Contact forces on a line: energy bounds for AAAABC with masses 1 : 1 : 1

Particles on a continuous line, at zero total momentum, have H = Σpᵢ²/2mᵢ − Σgᵢⱼ δ(xᵢ − xⱼ), with ħ = 1, masses m_A = 1, m_B = 1 and m_C = 1, and couplings g_AA = 1, g_AB = 3, g_AC = 4 and g_BC = 2. Like particles are bosons. Bound the bottom E of the spectrum of AAAABC, and test its stability.

Bounds given as decimals are rounded outwards (lower ones down, upper ones up), and decimal values of ε down. Percentages come from the printed numbers.

Pairs. If the kinetic energy is shared out as Σaᵢⱼpᵢⱼ², with pᵢⱼ conjugate to xᵢ − xⱼ, each attractive pair contributes at least −g²/4a. With μ the reduced mass, the naive a = 1/(10μ) drops the pairs' overall motion, and Hall and Post's a = (mᵢ + mⱼ)/(2μΣm) does not. Their optimized version also mixes spectators' momenta into each pᵢⱼ (particles are numbered alphabetically). Percentages are gaps to the best upper bound, relative to its size.
The attractive pairs AA, AB, AC and BC get a = (1/5, 1/5, 1/5, 1/5) and E ≥ 6 × (−5/4) + 4 × (−45/4) + 4 × (−20) − 5 = −275/2 (158%), or a = (1/3, 1/3, 1/3, 1/3) and E ≥ 6 × (−3/4) + 4 × (−27/4) + 4 × (−12) − 3 = −165/2 (55%). With p₁₂ = (p₁ − p₂)/2, p₁₅ = (p₁ − p₅)/2 − (2/27)(p₂ + p₃ + p₄) − (1/54)p₆, p₁₆ = (p₁ − p₆)/2 − (7/48)(p₂ + p₃ + p₄) − (1/12)p₅ and p₅₆ = (p₅ − p₆)/2 − (3/46)(p₁ + p₂ + p₃ + p₄), the shares can be a = (0.14648, 0.40200, 0.52991, 0.25922), rounded down, and E ≥ −66.68 (25%).

Orderings. Cut space into the orderings of the particles, and split each contact's g into shares y and y′ for the two orderings that meet there. In one ordering, give the particles numbers u that step up by y from left to right. Completing the squares |∂ᵢΨ + 2mᵢuᵢΨ|², with Σmu shifted to 0, absorbs those shares and leaves the energy ε = −2[Σmu² − (Σmu)²/Σm], so E ≥ min ε. One choice is y = g/2. Another is Barta's, 2mᵢuᵢ = −∂ᵢ ln ψ for ψ = exp(−Σκᵢⱼ|xᵢ − xⱼ|) with κ = μg, and then ε is ψ's local energy. Mirror images are counted together.
Here κ = 1/2 (AA), 3/2 (AB), 2 (AC) and 1 (BC).
ordering | ε for y = g/2 | 2mu from ψ | its ε
AAAABC | −71/3 | −5, −4, −3, −2, 5, 9 | −80
AAAACB | −95/3 | −5, −4, −3, −2, 7, 7 | −76
AAABAC | −161/3 | −5, −4, −3, 2, 1, 9 | −68
AAABCA | −131/3 | −5, −4, −3, 2, 5, 5 | −52
AAACAB | −209/3 | −5, −4, −3, 3, 2, 7 | −56
AAACBA | −143/3 | −5, −4, −3, 3, 4, 5 | −50
AABAAC | −155/3 | −5, −4, −1, 0, 1, 9 | −62
AABACA | −257/3 | −5, −4, −1, 0, 5, 5 | −46
AABCAA | −155/3 | −5, −4, −1, 1, 4, 5 | −42
AACAAB | −203/3 | −5, −4, −1, 1, 2, 7 | −48
AACABA | −91 | −5, −4, −1, 1, 4, 5 | −42
ABAAAC | −43 | −5, −4, −1, 0, 1, 9 | −62
ABAACA | −73 | −5, −4, −1, 0, 5, 5 | −46
ACAAAB | −161/3 | −5, −5, 0, 1, 2, 7 | −52
BAAAAC | −83/3 | −7, −2, −1, 0, 1, 9 | −68
Halving is limited by AACABA, where u = (0, 1/2, 5/2, 9/2, 6, 15/2) and E ≥ −2[119 − 21²/6] = −91 (71%). Barta's choice is limited by AAAABC, and gives E ≥ −80 (50%).

Best shares. Maximizing min ε, with y + y′ ≥ g at each contact, is a convex problem, whose solution is rounded here. The last column compares its multipliers with the orderings' probabilities in the best one-term trial state, each rounded so that they add up to 1.
ordering | y | ε | probability
AAAABC | 0.5, 0.5, 0.5, 2.72, 1.6 | −53.69 | 0.049 / 0.037
AAAACB | 0.5, 0.5, 0.5, 3.43, 0.4 | −53.82 | 0.057 / 0.044
AAABAC | 0.5, 0.5, 2, 0.28, 2.93 | −53.91 | 0.057 / 0.048
AAABCA | 0.5, 0.5, 2.23, 1.31, 1.07 | −53.73 | 0.071 / 0.071
AAACAB | 0.5, 0.5, 2.44, 0.57, 1.84 | −53.76 | 0.067 / 0.062
AAACBA | 0.5, 0.5, 2.71, 0.69, 1.16 | −53.87 | 0.075 / 0.077
AABAAC | 0.5, 1.35, 1, 0.5, 3.08 | −53.93 | 0.062 / 0.057
AABACA | 0.5, 1.51, 0.77, 2.09, 0.92 | −53.72 | 0.077 / 0.086
AABCAA | 0.5, 1.7, 1, 1.91, 0.5 | −53.76 | 0.080 / 0.091
AACAAB | 0.5, 1.53, 1.56, 0.5, 2.02 | −53.86 | 0.071 / 0.074
AACABA | 0.5, 1.72, 1.29, 1.3, 0.98 | −53.91 | 0.081 / 0.092
ABAAAC | 0.74, 1.65, 0.5, 0.5, 3.21 | −53.89 | 0.060 / 0.058
ABAACA | 0.85, 1.49, 0.5, 2.28, 0.79 | −53.80 | 0.077 / 0.087
ACAAAB | 0.66, 2.47, 0.5, 0.5, 2.15 | −53.84 | 0.066 / 0.070
BAAAAC | 2.26, 0.5, 0.5, 0.5, 3.34 | −53.69 | 0.050 / 0.046
So E ≥ −53.93, and with six decimals in y, E ≥ −53.82 (0.84%, 0.1 s).

Upper bounds. The state exp(−Σ c × gap between neighbours) is continuous if each rate c depends only on the two groups that the gap separates, and an ordering then has weight Π1/c, as does its mirror image.
Barta's ψ has c = 5 (A|AAABC), 7 (B|AAAAC), 9 (C|AAAAB), 9 (AA|AABC), 9 (AB|AAAC), 10 (AC|AAAB), 14 (BC|AAAA), 12 (AAA|ABC) and 10 (AAB|AAC), and the weighted mean of its ε gives E ≤ −52.71. Rates (5.4, 6.7, 8.1, 9.4, 9.3, 10, 13, 12, 10) give −53.14, and a sum of six such terms gives −53.37 (10 s).

Result. The same method bounds the fragments, whose energies are the break-up thresholds. For the whole cluster, −53.82 ≤ E ≤ −53.37. The thresholds obey E(AAABC) ≥ −35.66, E(AAAAC) ≥ −27.70, E(AABC) + E(AA) ≥ −21.12 and E(AAAC) + E(AB) ≥ −19.92, and the rest are no lower than the last, so AAAABC is stable by at least 17.